The first gap of a non-separable three-dimensional optical lattice, without searching the zone

An atom in the infinite continuum has H = −(∂x² + 2∂y² + ∂z²) + V, of period 2π in each coordinate, with

V = −0.6 C₁ − 0.5 C₂ − 0.5 C₃ + 0.2 C₄ + 0.1 C₅ − 0.3 C₆
C₁ = cos x
C₂ = cos y
C₃ = cos z
C₄ = cos x cos y
C₅ = cos x cos 2z
C₆ = cos 2y cos z

All quantities are dimensionless, and Eₙ(k) is the nth Bloch level. Bound Δ = min E₂(k) − max E₁(k).

Bounds are rounded outwards (lower ones down, upper ones up). Percentages and bounds on Δ come from the printed numbers.

First compare with separable potentials. For factors in [−1, 1], a product falls short of 1 by at most the sum of their shortfalls, and is at most the mean of their squares. Both bounds are exact at the origin:

−1 + cos x + cos y ≤ C₄ ≤ 1/2 + (1/4) cos 2x + (1/4) cos 2y
−1 + cos x + cos 2z ≤ C₅ ≤ 1/2 + (1/4) cos 2x + (1/4) cos 4z
−1 + cos 2y + cos z ≤ C₆ ≤ 1/2 + (1/4) cos 4y + (1/4) cos 2z
V ≥ V₋ = −0.45 − 0.3 cos x − 0.3 cos y − 0.075 cos 4y − 0.5 cos z + 0.025 cos 2z
V ≤ V₊ = 0.45 − 0.6 cos x + 0.075 cos 2x − 0.5 cos y − 0.25 cos 2y − 0.8 cos z + 0.025 cos 4z

Their bands are sums of one-dimensional bands, whose edges are periodic or antiperiodic levels. Leaving out the constants:

axis | V₋: band 1 starts above | V₋: band 2 starts above | V₊: band 1 ends below
x | −0.044 | 0.387 | −0.079
y | −0.023 | 0.644 | 0.216
z | −0.113 | 0.461 | −0.215

So E₁ ≤ 0.45 − 0.079 + 0.216 − 0.215 = 0.372 and, exciting along x, E₂ ≥ −0.45 + 0.387 − 0.023 − 0.113 = −0.199. These bounds overlap, so they don't decide whether there is a gap.

Next put walls at x, y, z = ±π. Every Bloch state is allowed by free (Neumann) walls, and every state within hard (Dirichlet) walls obeys any Bloch condition. So at all k, E₂ is at least the second free level N₂, and E₁ at most the first hard level D₁. The box's states separate by parity. Term by term V ≥ −(0.6×1 + 0.5×1 + 0.5×1 + 0.2×1 + 0.1×1 + 0.3×1) = −2.2, and subdividing the cell proves V ≥ v = −1.61.

The factor cosⁿ(x/2) vanishes on the walls, and has ⟨−∂x²⟩ = n²/(8n − 4) and ⟨cos hx⟩ = n!²/[(n − h)!(n + h)!]. The product with n = 1, 1 and 1 has kinetic energy 1/4 + 1/2 + 1/4, and ⟨C₁⟩ = 1/2, ⟨C₂⟩ = 1/2, ⟨C₃⟩ = 1/2, ⟨C₄⟩ = 1/4, ⟨C₅⟩ = 0 and ⟨C₆⟩ = 0. So D₁ ≤ 0.250.

N₂ is the least of the second all-even free level and the other parities' lowest ones.

In large bases of sines and cosines, Ritz's method and a Schur complement, with V ≥ −1.61 on the omitted functions, give:

walls | first function | its energy | lowest level | second level
free | 1 | 0 | [−0.317, −0.316] | [0.897, 0.898]
free | sin(z/2) | 0.5 | [0.25654, 0.25655] | –
free | sin(y/2) | 0.75 | [0.423, 0.424] | –
free | sin(x/2) | 0.55 | [0.296, 0.297] | –
free | sin(y/2) sin(z/2) | 1.25 | [0.980, 0.981] | –
free | sin(x/2) sin(z/2) | 1.05 | [0.888, 0.889] | –
free | sin(x/2) sin(y/2) | 1.35 | [1.145, 1.146] | –
free | sin(x/2) sin(y/2) sin(z/2) | 1.85 | [1.714, 1.715] | –
hard | cos(x/2) cos(y/2) cos(z/2) | 0.25 | [0.18039, 0.18040] | –

So N₂ ≥ 0.25654, from the sin(z/2) level, D₁ ≤ 0.18040, and Δ ≥ 0.07614. Conversely, E₂ ≤ 0.25655 at k = (0, 0, 1/2) and E₁ ≥ 0.18039 at (1/2, 1/2, 1/2), so Δ ≤ 0.07616. Reflected in the walls, a box's states are Bloch states, and here the walls lose nothing within the precision. Smaller bases, with at least one function for each level, fall short of that upper bound on Δ as follows.

kinetic energy up to | free functions | N₂ ≥ | D₁ ≤ | Δ ≥ | relative shortfall | time
1 | 10 | −0.57 | 0.26 | −0.83 | 1190% | 35 ms
2.5 | 26 | 0.236 | 0.251 | −0.015 | 120% | 88 ms
5 | 59 | 0.2560 | 0.1836 | 0.0724 | 4.9% | 31 ms
10 | 138 | 0.2563 | 0.1816 | 0.0747 | 1.9% | 56 ms
20 | 343 | 0.25654 | 0.18041 | 0.07613 | 0.039% | 0.1 s

Moving one pair of walls to 0 and 2π gives N₂ ≥ −0.239 and D₁ ≤ 0.648 for x; N₂ ≥ 0.004 and D₁ ≤ 0.573 for y; N₂ ≥ −0.23 and D₁ ≤ 0.672 for z. Each of these fails to separate the bands.